Order of two Bloch levels at k = (1/2, 1/2, 0) in a base-centred orthorhombic lattice with space group Cmcm

A particle in the infinite continuum has H = −∇² + V, with

V = −C₁ − 0.8 C₂ + 0.5 C₃
C₁ = cos x cos y
C₂ = cos x sin y sin z
C₃ = sin 2y sin z

The coordinates are the phases bᵢ·r of the conventional cell's reciprocal basis, so ∇² = ∂x² + 0.75∂y² + 1.25∂z², with energies in units of ħ²b₁²/2m. Reciprocal vectors G = (h, j, l) have integer entries with h + j even, and |G|² = h² + 0.75j² + 1.25l².

At Bloch vector k = (1/2, 1/2, 0), sector A is even under (x, y, z) → (x, y, −z + π), and odd under (−x, −y, −z). Sector B is even under (x, y, −z + π) and (−x, −y, −z). Bound their lowest levels, E_A and E_B, and Δ = E_B − E_A.

Bounds are rounded outwards (lower ones down, upper ones up), and each term in a sum's upper bound is rounded up. Percentages, and bounds on Δ for this V, come from the printed numbers.

Term by term V ≥ −(1×1 + 0.8×1 + 0.5×1) = −2.3, and subdividing the cell proves V ≥ v = −1.02.

Sector A has symmetrized waves of kinetic energy 0.4375, 1.6875, 1.9375, …, of which nine are needed.

function | kinetic energy t | mean square
f₁ = sin(x/2 + y/2) | 0.4375 | 1/2
f₂ = cos(x/2 + y/2) sin z | 1.6875 | 1/4
f₃ = sin(x/2 − 3y/2) | 1.9375 | 1/2
f₄ = sin(3x/2 − y/2) | 2.4375 | 1/2
f₅ = cos(x/2 − 3y/2) sin z | 3.1875 | 1/4
f₆ = cos(3x/2 − y/2) sin z | 3.6875 | 1/4
f₇ = sin(3x/2 + 3y/2) | 3.9375 | 1/2
f₈ = cos(3x/2 + 3y/2) sin z | 5.1875 | 1/4
f₉ = cos(x/2 + 5y/2) sin z | 6.1875 | 1/4

C₁f₁ = −(1/4) f₁ − (1/4) f₃ + (1/4) f₄ + (1/4) f₇
C₂f₁ = (1/4) f₂ − (1/4) f₅ + (1/4) f₆ − (1/4) f₈
C₃f₁ = (1/2) f₅ − (1/2) f₉
Vf₁ = 0.25 f₁ − 0.2 f₂ + 0.25 f₃ − 0.25 f₄ + 0.45 f₅ − 0.2 f₆ − 0.25 f₇ + 0.2 f₈ − 0.25 f₉

So f₁ has energy θ = 0.4375 + 0.25 = 0.6875, and squared couplings (after normalization) w₂ = 0.2²/2 = 0.02, w₃ = 0.25² = 0.0625, w₄ = 0.25² = 0.0625, w₅ = 0.45²/2 = 0.10125, w₆ = 0.2²/2 = 0.02, w₇ = 0.25² = 0.0625, w₈ = 0.2²/2 = 0.02 and w₉ = 0.25²/2 = 0.03125. W = V − v is nonnegative with mean 1.27 in f₁, so Cauchy–Schwarz gives W ≥ |Wf₁⟩⟨Wf₁|/⟨f₁, Wf₁⟩ (Aronszajn). This rank-one term lifts the lowest level of −∇² + v from −0.5825 to at least E, for any E between that and the next level, 0.6675, at which Σ w/(t + v − E) ≤ 1.27²/(E + 0.5825) − 1.27. At E = 0.4 the left side is 0.02/0.2675 + 0.0625/0.5175 + 0.0625/1.0175 + 0.10125/1.7675 + 0.02/2.2675 + 0.0625/2.5175 + 0.02/3.7675 + 0.03125/4.7675 ≤ 0.075 + 0.121 + 0.062 + 0.058 + 0.009 + 0.025 + 0.006 + 0.007 = 0.363 and the right is at least 0.371, so E_A ≥ 0.4. V averages 0 in f₃, so f₁ + u f₃ has energy (0.6875 + 0.5 u + 1.9375 u²)/(1 + u²), and u = −0.19 gives E_A ≤ 0.64.

Sector B starts at t = 0.4375, 1.6875, 1.9375, …, of which nine are needed.

function | t | mean square
g₁ = cos(x/2 + y/2) | 0.4375 | 1/2
g₂ = sin(x/2 + y/2) sin z | 1.6875 | 1/4
g₃ = cos(x/2 − 3y/2) | 1.9375 | 1/2
g₄ = cos(3x/2 − y/2) | 2.4375 | 1/2
g₅ = sin(x/2 − 3y/2) sin z | 3.1875 | 1/4
g₆ = sin(3x/2 − y/2) sin z | 3.6875 | 1/4
g₇ = cos(3x/2 + 3y/2) | 3.9375 | 1/2
g₈ = sin(3x/2 + 3y/2) sin z | 5.1875 | 1/4
g₉ = sin(x/2 + 5y/2) sin z | 6.1875 | 1/4

C₁g₁ = (1/4) g₁ + (1/4) g₃ + (1/4) g₄ + (1/4) g₇
C₂g₁ = (1/4) g₂ − (1/4) g₅ − (1/4) g₆ + (1/4) g₈
C₃g₁ = −(1/2) g₅ + (1/2) g₉
Vg₁ = −0.25 g₁ − 0.2 g₂ − 0.25 g₃ − 0.25 g₄ − 0.05 g₅ + 0.2 g₆ − 0.25 g₇ − 0.2 g₈ + 0.25 g₉

Here θ = 0.4375 − 0.25 = 0.1875, and w₂ = 0.2²/2 = 0.02, w₃ = 0.25² = 0.0625, w₄ = 0.25² = 0.0625, w₅ = 0.05²/2 = 0.00125, w₆ = 0.2²/2 = 0.02, w₇ = 0.25² = 0.0625, w₈ = 0.2²/2 = 0.02 and w₉ = 0.25²/2 = 0.03125. Now W has mean 0.77, and E = 0.03 lies between −0.5825 and 0.6675. The sum is 0.02/0.6375 + 0.0625/0.8875 + 0.0625/1.3875 + 0.00125/2.1375 + 0.02/2.6375 + 0.0625/2.8875 + 0.02/4.1375 + 0.03125/5.1375 ≤ 0.032 + 0.071 + 0.046 + 0.001 + 0.008 + 0.022 + 0.005 + 0.007 = 0.192, against 0.77²/0.6125 − 0.77 ≥ 0.198, so E_B ≥ 0.03. V averages 0 in g₃, so g₁ + u g₃ has energy (0.1875 − 0.5 u + 1.9375 u²)/(1 + u²), and u = 0.14 gives E_B ≤ 0.16.

So far −0.61 ≤ Δ ≤ −0.24, which already puts B lower. Now let P project on a sector's n functions of least kinetic energy, listed above or not. Ritz's upper bound ignores the rest. Schur's lower bound keeps the couplings to them, but lowers V to −1.02 among them. Aronszajn's lowers W = V + 1.02 ≥ 0 to WP(PWP)⁻¹PW, and also bounds the second level, which Temple's inequality needs.

sector | n | Ritz (upper) | Schur | Aronszajn | Temple | (upper − best lower)/splitting | time
A | 1 | 0.69 | 0.35 | 0.40 | −20.04 | 64% | 4 ms
A | 3 | 0.62 | 0.48 | 0.49 | 0.21 | 29% | 4 ms
A | 7 | 0.5463 | 0.5390 | 0.5391 | 0.5033 | 1.6% | 4 ms
A | 16 | 0.5415 | 0.5403 | 0.5403 | 0.5312 | 0.26% | 5 ms
A | 36 | 0.540541 | 0.540525 | 0.540526 | 0.540297 | 0.0033% | 7 ms
A | 80 | 0.54052705 | 0.54052701 | 0.54052701 | 0.54052615 | 8.8×10⁻⁶% | 15 ms
B | 1 | 0.19 | 0.00 | 0.03 | −0.37 | 35% | 4 ms
B | 3 | 0.148 | 0.049 | 0.063 | −0.003 | 19% | 4 ms
B | 7 | 0.0941 | 0.0837 | 0.0841 | 0.0612 | 2.2% | 5 ms
B | 16 | 0.08620 | 0.08584 | 0.08585 | 0.08420 | 0.077% | 6 ms
B | 36 | 0.0858932 | 0.0858881 | 0.0858881 | 0.0858405 | 0.0011% | 8 ms

Hence −0.45463895 ≤ Δ ≤ −0.45463381, and B is lower. Among all the levels at this k (uncertified), E_A is band 2 and E_B is band 1.

First-order perturbation theory gives Δ = −0.5. Second order gives 0.6875 − 0.02/1.25 − 0.0625/1.5 − 0.0625/2 − 0.10125/2.75 − 0.02/3.25 − 0.0625/3.5 − 0.02/4.75 − 0.03125/5.75 ≈ 0.5281 for A, which is provably too low, by about 2.7% of |Δ|. For B it gives 0.1875 − 0.02/1.25 − 0.0625/1.5 − 0.0625/2 − 0.00125/2.75 − 0.02/3.25 − 0.0625/3.5 − 0.02/4.75 − 0.03125/5.75 ≈ 0.0645, which is provably too low, by about 4.7% of |Δ|.

By Hellmann–Feynman, ⟨C⟩ is a level's slope in that term's amplitude. The means in the converged states are uncertified, and the last column is proved.

term | mean in f₁ | in state A | in g₁ | in state B | Δ without the term
C₁ | −1/4 | −0.09 | 1/4 | 0.41 | [0.0345, 0.0346]
C₂ | 0 | 0.10 | 0 | 0.03 | [−0.494, −0.493]
C₃ | 0 | −0.06 | 0 | −0.01 | [−0.477, −0.476]

Removing C₁ reverses the order.